Free energy of the spin-1 Ising antiferromagnet in a field on the square lattice with third neighbours

The infinite square lattice with third neighbours has a site at each integer (x,y). Bonds join sites that differ by (1,0), (0,1), (2,0) or (0,2). Each site has a spin σ = +1, 0 or −1. The Boltzmann weight has a factor (7/8)^(σᵢσⱼ) for each bond and (5/3)^σᵢ for each site. Z sums these weights on a box of N sites with free boundaries. Bound p = lim (ln Z)/N, which is −βf per site.

Bounds are rounded outwards (lower ones down, upper ones up), and the gaps between them come from the printed numbers.

Give the states +, 0, − independent probabilities (11/25, 8/25, 6/25) on every site. By Gibbs–Bogoliubov, p is at least any state's entropy plus its mean log weight, here 1.06836 + (4/25) ln(7/8) + (1/5) ln(5/3), so p ≥ 1.1491.

Order the sites by y, then x, and write the weight as a product of one factor W per site, which depends on that site and on a few earlier ones, its shield. Summing over the last site turns its W into a number R(shield), and so on backwards, so each site multiplies Z by between min R and max R. Moving a positive factor from some sites in one W to their translates in another leaves p unchanged, and can make R more even. Site 0 is the origin, and its shield is the first k of 1, 2, … = (−1,0), (−2,0), (0,−1), (0,−2), (1,−1), (2,−1), (2,−2), (1,−2), (3,−1).

With nothing moved, only the sites that interact with site 0 matter.
W = (7/8)^(σ₀σ₁ + σ₀σ₂ + σ₀σ₃ + σ₀σ₄) · (5/3)^σ₀. The 81 sums run from R(++++) = 0.977 + 1 + 1.024 = 3.001 to R(−−−−) = 2.843 + 1 + 0.352 = 4.195.
Hence, rounding outwards, 3.000 ≤ e^p ≤ 4.195, and 1.098 ≤ p ≤ 1.434.

At k = 4, move factors from 1,2 to 0,1; 1 to 0; 2 to 0; 3 to 0 and 4 to 0.
W = (7/8)^(σ₀σ₁ + σ₀σ₂ + σ₀σ₃ + σ₀σ₄) · (5/3)^σ₀ · (38/37)^(σ₀σ₁ − σ₁σ₂) · (38/39)^(σ₀ − σ₁) · (29/30)^(σ₀ − σ₂) · (30/31)^(2σ₀ − σ₃ − σ₄). The 81 sums run from R(−−++) = 1.402 + 0.979 + 0.684 = 3.065 to R(++++) = 0.977 + 1.104 + 1.247 = 3.328.
Hence, rounding outwards, 3.065 ≤ e^p ≤ 3.328, and 1.120 ≤ p ≤ 1.203.

Next, arbitrary moved factors are optimized for each side separately, the lower one by a local search. The upper bound is then the Markov entropy decomposition, which replaces the entropy per site by that of a site given its shield. Gaps are relative to Δ = p − 1.0986, the gain over uniformly random states, which is 0.0640 at the midpoint of the best bounds.
k | shield states | p ≥ | p ≤ | gap/Δ | time
4 | 81 | 1.150 | 1.175 | 39% | 0.1 s
5 | 243 | 1.150 | 1.175 | 39% | 0.2 s
6 | 729 | 1.153 | 1.173 | 31% | 0.5 s
7 | 2,187 | 1.156 | 1.171 | 23% | 2 s
8 | 6,561 | 1.1609 | 1.1644 | 5.5% | 12 s
9 | 19,683 | 1.1609 | 1.1643 | 5.3% | 67 s

Adding (1,−2) at k = 8 divides the gap by 4.3, while adding (1,−1) at k = 5 doesn't change it to the digits shown. The Bethe approximation, 1.1639, is not excluded by the bounds. At k = 5, the upper bound is 1.434 with nothing moved, 1.208 with one-site factors and 1.175 with pairs, as with all factors.

The local distribution that attains the k = 9 upper bound has, uncertified, ⟨σᵢσⱼ⟩ = −0.021 and ⟨σᵢ⟩ = 0.192, against 0.040 and 0.200 in the product state. With the weight (5/3)^(σᵢ) changed to w^(σᵢ), w = 50/33 gives p ≤ 1.1477 and w = 11/6 gives p ≤ 1.1842. As p is convex in ln w, with slope ⟨σᵢ⟩, chords to p ≥ 1.1609 prove 0.13 ≤ ⟨σᵢ⟩ ≤ 0.25, averaged over sites.